Boundary terms in a cluster bound for the extended Hubbard model on a chain with four-rings and four sites per cell at n = 3/4

Spin-½ electrons move on an infinite one-dimensional lattice with sites A, B, C and D in each cell. Each cell's bonds, with the far end's cell offset in brackets, are of five types:
  α: A–B, C–D(1)
  β: A–D
  γ: B–C
  δ: A–D(1)
  ζ: D–A(1)
Coordination numbers are 4 for A and D, and 2 for B and C.

  H = Σ_bonds [−t T_ij + V n_i n_j] + Σ_sites U d_i,

with T_ij = Σ_σ (c†_iσ c_jσ + h.c.), n_i = n_i↑ + n_i↓ and d_i = n_i↑ n_i↓. Here t = 1, V = 1.5 and U = 4. There are n = 3/4 electrons per site, or 3 per cell, and e is the ground-state energy per site.

Take the cluster A0 B0 C0 A1 D1 A2, with sites numbered 1 to 6 in that order. Sites are named by position, so B1 is site B of cell 1. Which equalities between the means of equivalent operators raise its lower bound on e most, once the weights of H's own terms are optimized?

Bounds are rounded outwards (lower ones down, upper ones up). Gaps and percentages come from the printed numbers.

Averaging a ground state over the lattice's symmetries keeps its energy and gives equivalent terms equal means. The equivalent sites are A ~ D and B ~ C. So if a cluster operator h has the same total coefficient, for each type of term, as one cell of H − μ Σ n_i, then 4e − 3μ = ⟨h⟩, which is at least the lowest level λ of h over all sectors of particle number and Sᶻ. Each bound has its own best μ, and a cluster's means refer to a mixture of the lowest states of h with the right density. The cluster has the bonds α 12 35, β 45, γ 23, δ 15, ζ 56. Equal weights give
  h = −(T_12 + T_15 + T_23 + T_35 + T_45 + T_56) + 2(d_1 + d_4 + d_5 + d_6) + 4(d_2 + d_3) + 1.5(n_1 n_2 + n_1 n_5 + n_2 n_3 + n_3 n_5 + n_4 n_5 + n_5 n_6) − μ[0.5(n_1 + n_4 + n_5 + n_6) + (n_2 + n_3)],
and e ≥ −0.3922 at μ ≈ 3.32. The largest sector has 400 states. Some of the means that should agree are (uncertified)
  d_1 0.029, d_4 0.090, d_5 0.033, d_6 0.090;
  d_2 0.118, d_3 0.064;
  T_12 0.951, T_35 0.374;
  n_1 n_2 0.188, n_3 n_5 0.219;
  n_1 0.416, n_4 0.961, n_5 0.327, n_6 0.961;
  n_2 0.847, n_3 0.821.
The optimized weights, at μ = 3.18, round to
  h = −0.67 T_12 − 1.33 T_35 − T_45 − T_23 − T_15 − T_56 + 0.88 d_1 + 0.37 d_4 + 6.38 d_5 + 0.37 d_6 + 4.24 d_2 + 3.76 d_3 + 0.48 n_1 n_2 + 2.52 n_3 n_5 + 1.5 n_4 n_5 + 1.5 n_2 n_3 + 1.5 n_1 n_5 + 1.5 n_5 n_6 − 1.49 n_1 − 0.45 n_4 − 3.97 n_5 − 0.45 n_6 − 2.63 n_2 − 3.73 n_3.
With 0, 1, 2, … electrons the lowest levels are about 0.00, −5.74, −9.25, −10.254, −10.255, −10.259, −10.04, −9.90, −9.77, −7.10, −1.31, 9.69, 26.56. The proved minimum gives e ≥ [−10.2588 + 3.18 × 3]/4 = −0.1797. A separate certificate, not shown, has less rounded coefficients, and its own minimum over all particle numbers gives −0.1790.

Upper bounds come from trial states. Uncorrelated sites, filled at random so as to minimize just the on-site terms, have energy 81/64. A Hartree–Fock state in a doubled cell (local spins up to 0.34, hardly any net spin, densities that differ by up to 0.71 on equivalent sites) gives e ≤ 0.0804. Matrix-product states of bond dimension 16, 40 and 100 give e ≤ 0.0365, 0.0098 and 0.0000. A gap is the distance from a lower bound to 0.0000, relative to the energy 81/64 − 0.0000 ≈ 1.2656 gained over the uncorrelated sites.

If operators F and G are equivalent in the lattice, a multiple of F − G may be added to h, and the best one forces ⟨F⟩ = ⟨G⟩. We write P_ij = c†_i↑ c†_i↓ c_j↓ c_j↑ + h.c., X_ij = Σ_σ (c†_iσ c_jσ + h.c.) n_i,−σ, Y_ij = Σ_σ (c†_iσ c_jσ + h.c.)(n_i,−σ − n_j,−σ)² and R_kij = c†_k↑ c†_k↓ (c_i↓ c_j↑ + c_j↓ c_i↑) + h.c. For the five types of operator whose means disagree most, among simple ones on up to three orbitals, imposing just the most violated relation gives
  T_46 − T_14, with mean 0.597: e ≥ −0.1665;
  Y_46 − Y_14, with mean 0.447: e ≥ −0.1690;
  T_13 − T_25, with mean 0.410: e ≥ −0.1685;
  n_2 T_13 − n_3 T_25, with mean 0.363: e ≥ −0.1691;
  n_5 T_13 − n_1 T_25, with mean 0.234: e ≥ −0.1720.
Each step below makes such trials and keeps the best, reoptimizing all coefficients. An arrow is a translation, and ~ another symmetry.
step | F | G | their sites | ⟨F⟩, ⟨G⟩ before | both after | lower bound | its rise as a share of the starting gap
1 | T_46 | T_14 | A1 A2 → A0 A1 | 1.172, 0.575 | 0.899 | −0.1665 | 7.0%
2 | X_31 | X_25 | C0 A0 ~ B0 D1 | 0.252, 0.099 | 0.169 | −0.1568 | 5.4%
3 | n_2 T_15 | n_3 T_15 | B0 A0 D1 ~ C0 A0 D1 | 0.930, 0.898 | 0.917 | −0.1558 | 0.6%
4 | R_135 | R_512 | A0 C0 D1 ~ D1 A0 B0 | 0.077, 0.057 | 0.062 | −0.1553 | 0.3%
5 | X_51 | X_15 | D1 A0 ~ A0 D1 | 0.268, 0.254 | 0.263 | −0.1549 | 0.2%
6 | n_1 T_35 | n_5 T_12 | A0 C0 D1 ~ D1 A0 B0 | 0.162, 0.145 | 0.153 | −0.1547 | 0.1%
7 | P_46 | P_14 | A1 A2 → A0 A1 | 0.085, 0.079 | 0.081 | −0.1547 | 0%
8 | X_56 | X_65 | D1 A2 ~ A2 D1 | 0.225, 0.216 | 0.223 | −0.1546 | 0.1%

Optimizing the weights of H's terms imposes 10 relations and gives −0.1790. Whole families, with S_i the spin at i and S_ij = ½ c†_i σ c_j + h.c. (σ being the Pauli matrices), add to that:
family | more relations | lower bound | share of that gap closed
+ X_ij | 10 | −0.1576 | 12%
+ T_ij | 2 | −0.1587 | 11%
+ Y_ij | 3 | −0.1609 | 10%
+ R_kij | 6 | −0.1666 | 6.9%
+ d_k T_ij | 6 | −0.1666 | 6.9%
+ n_i n_j | 2 | −0.1668 | 6.8%
+ S_k·S_ij | 6 | −0.1669 | 6.8%
+ n_k T_ij | 6 | −0.1672 | 6.6%
+ P_ij | 3 | −0.1677 | 6.3%
+ n_i d_j | 10 | −0.1687 | 5.8%
+ S_i·S_j | 3 | −0.1717 | 4.1%
+ n_k S_i·S_j | 6 | −0.1726 | 3.6%
+ d_k S_i·S_j | 6 | −0.1748 | 2.3%
+ d_i d_j | 3 | −0.1752 | 2.1%
+ n_k n_i n_j | 2 | −0.1769 | 1.2%
+ the families on up to two orbitals together | 36 | −0.1539 | 14%
+ the families on up to three orbitals together | 74 | −0.1537 | 14%
The first eight families' largest mismatches at the optimized weights are X_46 0.334 against X_14 0.127; T_46 1.172 against T_14 0.575; Y_46 0.668 against Y_14 0.221; R_312 0.164 against R_235 0.036; d_2 T_35 0.036 against d_3 T_12 −0.018; n_1 n_4 0.341 against n_4 n_6 0.215; S_2·S_35 −0.098 against S_3·S_12 −0.268; n_2 T_13 0.333 against n_3 T_25 −0.030.
The last row took 3 s from a warm start, and the eight chosen relations reach 96% of its gain over their starting point.

The gap 0.1537 of the best bound splits among the terms of H by the difference of their uncertified means:
term | coefficient per site | mean in the bound | in the best trial state | part of the gap
d_i on A and D | 2 | 0.05582 | 0.05515 | −0.0013
d_i on B and C | 2 | 0.10978 | 0.11110 | 0.0026
T_ij on α bonds | −0.5 | 0.38585 | 0.60391 | −0.1090
n_i n_j on α bonds | 0.75 | 0.45795 | 0.43367 | −0.0182
T_ij on β bonds | −0.25 | 0.94901 | 0.74715 | 0.0505
n_i n_j on β bonds | 0.375 | 0.21313 | 0.19682 | −0.0061
T_ij on γ bonds | −0.25 | 1.56958 | 1.43077 | 0.0347
n_i n_j on γ bonds | 0.375 | 0.65230 | 0.64358 | −0.0033
T_ij on δ bonds | −0.25 | 1.02144 | 0.59018 | 0.1078
n_i n_j on δ bonds | 0.375 | 0.19219 | 0.22895 | 0.0138
T_ij on ζ bonds | −0.25 | 0.90618 | 0.60024 | 0.0765
n_i n_j on ζ bonds | 0.375 | 0.21225 | 0.22738 | 0.0057

Result: −0.1537 ≤ e ≤ 0.0000, a gap of 12%. The lower bound comes from adding the families on up to three orbitals together, by a separate certificate that is not shown. The best mean-field energy found, 0.0804, is too high by 0.0804 to 0.2341.